Ground-state bootstrap of a soft mode with three components

On the whole of ℝ³, with ħ = 1, H = ½(p_x² + p_y² + p_z²) + V and
  V = (x² + y² + z²) − 0.25(x² + y² + z²)² + 0.25(x² + y² + z²)³ − (xy + yz + xz).
Bound the ground energy E₀ on both sides.

Bounds, including derived ones, are rounded outwards (lower ones down, upper ones up). Widths, growth factors and percentages come from the printed numbers, and keep two significant digits.

Expanded, V = 0.25x⁶ + 0.75x⁴y² + 0.75x⁴z² + 0.75x²y⁴ + 1.5x²y²z² + 0.75x²z⁴ + 0.25y⁶ + 0.75y⁴z² + 0.75y²z⁴ + 0.25z⁶ − 0.25x⁴ − 0.5x²y² − 0.5x²z² − 0.25y⁴ − 0.5y²z² − 0.25z⁴ + x² − xy − xz + y² − yz + z². The ground state is invariant under (x, y, z) → (−x, −y, −z), (y, z) → (z, y) and (x, y) → (y, x). The partial derivatives of V are
  V_x = 1.5x⁵ + 3x³y² + 3x³z² + 1.5xy⁴ + 3xy²z² + 1.5xz⁴ − x³ − xy² − xz² + 2x − y − z
  V_y = 1.5x⁴y + 3x²y³ + 3x²yz² + 1.5y⁵ + 3y³z² + 1.5yz⁴ − x²y − y³ − yz² − x + 2y − z
  V_z = 1.5x⁴z + 3x²y²z + 3x²z³ + 1.5y⁴z + 3y²z³ + 1.5z⁵ − x²z − y²z − z³ − x − y + 2z
Stationarity, ⟨[H, O]⟩ = 0, gives
  O = xp_x: ⟨p_x²⟩ = 1.5⟨x⁶⟩ + 3⟨x⁴y²⟩ + 3⟨x⁴z²⟩ + 1.5⟨x²y⁴⟩ + 3⟨x²y²z²⟩ + 1.5⟨x²z⁴⟩ − ⟨x⁴⟩ − ⟨x²y²⟩ − ⟨x²z²⟩ + 2⟨x²⟩ − ⟨xy⟩ − ⟨xz⟩
So E₀ = ⟨ε⟩, with ε = x⁶ + 3x⁴y² + 3x⁴z² + 3x²y⁴ + 6x²y²z² + 3x²z⁴ + y⁶ + 3y⁴z² + 3y²z⁴ + z⁶ − 0.75x⁴ − 1.5x²y² − 1.5x²z² − 0.75y⁴ − 1.5y²z² − 0.75z⁴ + 2x² − 2xy − 2xz + 2y² − 2yz + 2z².

Every state has ⟨O†O⟩ ≥ 0, and the ground state also has ⟨O†[H, O]⟩ ≥ 0, as O cannot lower its energy. For O = ∂_x + W, with a polynomial W, these are ⟨P⟩ ≥ 0 and ⟨N⟩ ≥ 0, where
  P = xV_x + W² − W_x, N = ½V_xx − 2WV_x + 0.5|∇W|², and likewise in the other variables.

From above:
  O = ∂_x + 2.6x: N₁ = −7.8x⁶ − 15.6x⁴y² − 15.6x⁴z² − 7.8x²y⁴ − 15.6x²y²z² − 7.8x²z⁴ + 8.95x⁴ + 9.7x²y² + 9.7x²z² + 0.75y⁴ + 1.5y²z² + 0.75z⁴ − 11.9x² + 5.2xy + 5.2xz − 0.5y² − 0.5z² + 4.38
  O = ∂_y + 2.6y: N₂ = −7.8x⁴y² − 15.6x²y⁴ − 15.6x²y²z² − 7.8y⁶ − 15.6y⁴z² − 7.8y²z⁴ + 0.75x⁴ + 9.7x²y² + 1.5x²z² + 8.95y⁴ + 9.7y²z² + 0.75z⁴ − 0.5x² + 5.2xy − 11.9y² + 5.2yz − 0.5z² + 4.38
  O = ∂_z + 2.6z: N₃ = −7.8x⁴z² − 15.6x²y²z² − 15.6x²z⁴ − 7.8y⁴z² − 15.6y²z⁴ − 7.8z⁶ + 0.75x⁴ + 1.5x²y² + 9.7x²z² + 0.75y⁴ + 9.7y²z² + 8.95z⁴ − 0.5x² + 5.2xz − 0.5y² + 5.2yz − 11.9z² + 4.38
  −ε − 0.2N₁ − 0.2N₂ − 0.2N₃ = 0.56x⁶ + 1.68x⁴y² + 1.68x⁴z² + 1.68x²y⁴ + 3.36x²y²z² + 1.68x²z⁴ + 0.56y⁶ + 1.68y⁴z² + 1.68y²z⁴ + 0.56z⁶ − 1.34x⁴ − 2.68x²y² − 2.68x²z² − 1.34y⁴ − 2.68y²z² − 1.34z⁴ + 0.58x² − 0.08xy − 0.08xz + 0.58y² − 0.08yz + 0.58z² − 2.628
This is −3.04 plus a sum of squares, whose exact Gram blocks have sizes 4 and 12.
Hence E₀ ≤ 3.04.

Give weight 1 to x, y and z and weight 3 to each momentum. Both conditions, for all O up to a total weight, and stationarity, for products of two such O, form a semidefinite program in the moments. Its least and greatest ⟨H⟩ bound E₀, and its duals are checked exactly. The width between the bounds is relative to the zero-point energy, E₀ − min V ≈ 2.37.

constraints | free moments | lower | upper | width | seconds
⟨V⟩ with position moments only | 13 | −0.0371 | none | — | 0.04
weight 3, without ⟨O†[H, O]⟩ ≥ 0 | 13 | 2.241 | none | — | 0.07
weight 3 (23 operators) | 17 | 2.241 | 2.75 | 0.21 | 0.1
weight 4 (47 operators) | 38 | 2.310 | 2.359 | 0.021 | 0.5
weight 5 (86 operators) | 67 | 2.33218 | 2.3350 | 0.0012 | 2
weight 6 (150 operators) | 107 | 2.332744 | 2.332817 | 3.1×10⁻⁵ | 11
weight 7 (249 operators) | 170 | 2.33276560 | 2.33276566 | 2.5×10⁻⁸ | 64

Trial states give E₀ ≤ 2.401 (Hartree product) and E₀ ≤ 2.33276564 (24 oscillator states a variable). The bootstrap's upper bound passes the first at weight 4.

With constraints left out at weight 5, each bound's distance from the opposite end of the best interval, [2.33276560, 2.33276564], grows by the factor in brackets:

restriction | lower | upper
momenta appear in no product | 2.3246 (×14) | 2.74 (×180)
no O above weight 3 mixes variables | 2.289 (×75) | 2.62 (×130)
no O above weight 3 mixes three variables | 2.33196 (×1.4) | 2.3379 (×2.3)
⟨O†O⟩ only without momenta | 1.81 (×890) | 2.48 (×66)
⟨O†[H, O]⟩ ≥ 0 only to weight 4, stationarity kept | 2.33215 (×1.1) | 2.351 (×8.2)

The same constraints bound other means. The further columns are uncertified.

mean of | certified at weight 5 | a loose optimum at weight 3, without ⟨O†[H, O]⟩ ≥ 0 | Hartree product state
x² | [0.27171, 0.27249] | 0.28 | 0.26
xy | [0.03874, 0.03950] | 0.037 | 0 within 10⁻⁴
x⁴ | [0.2038, 0.2050] | 0.23 | 0.18
p_x² | [0.9760, 0.9775] | 0.93 | 0.98

O = x + 0.89y + 0.89z − 0.06x³ − 0.08x²y − 0.08x²z − 0.11xy² − 0.11xz² has zero mean, ⟨O[H, O]⟩ ≤ 1.1371 and ⟨O²⟩ ≥ 0.8008, so E₁ − E₀ ≤ 1.420 (diagonalization gives 1.407). The variance of x is at least 0.271, so the dipole sum rule makes its polarizability at least 4 × 0.271² ≥ 0.293. A Gaussian with variances 0.25, 0.25 and 0.25 gives E₀ ≤ 2.4258, above the best upper bound by 3.9% of the zero-point energy.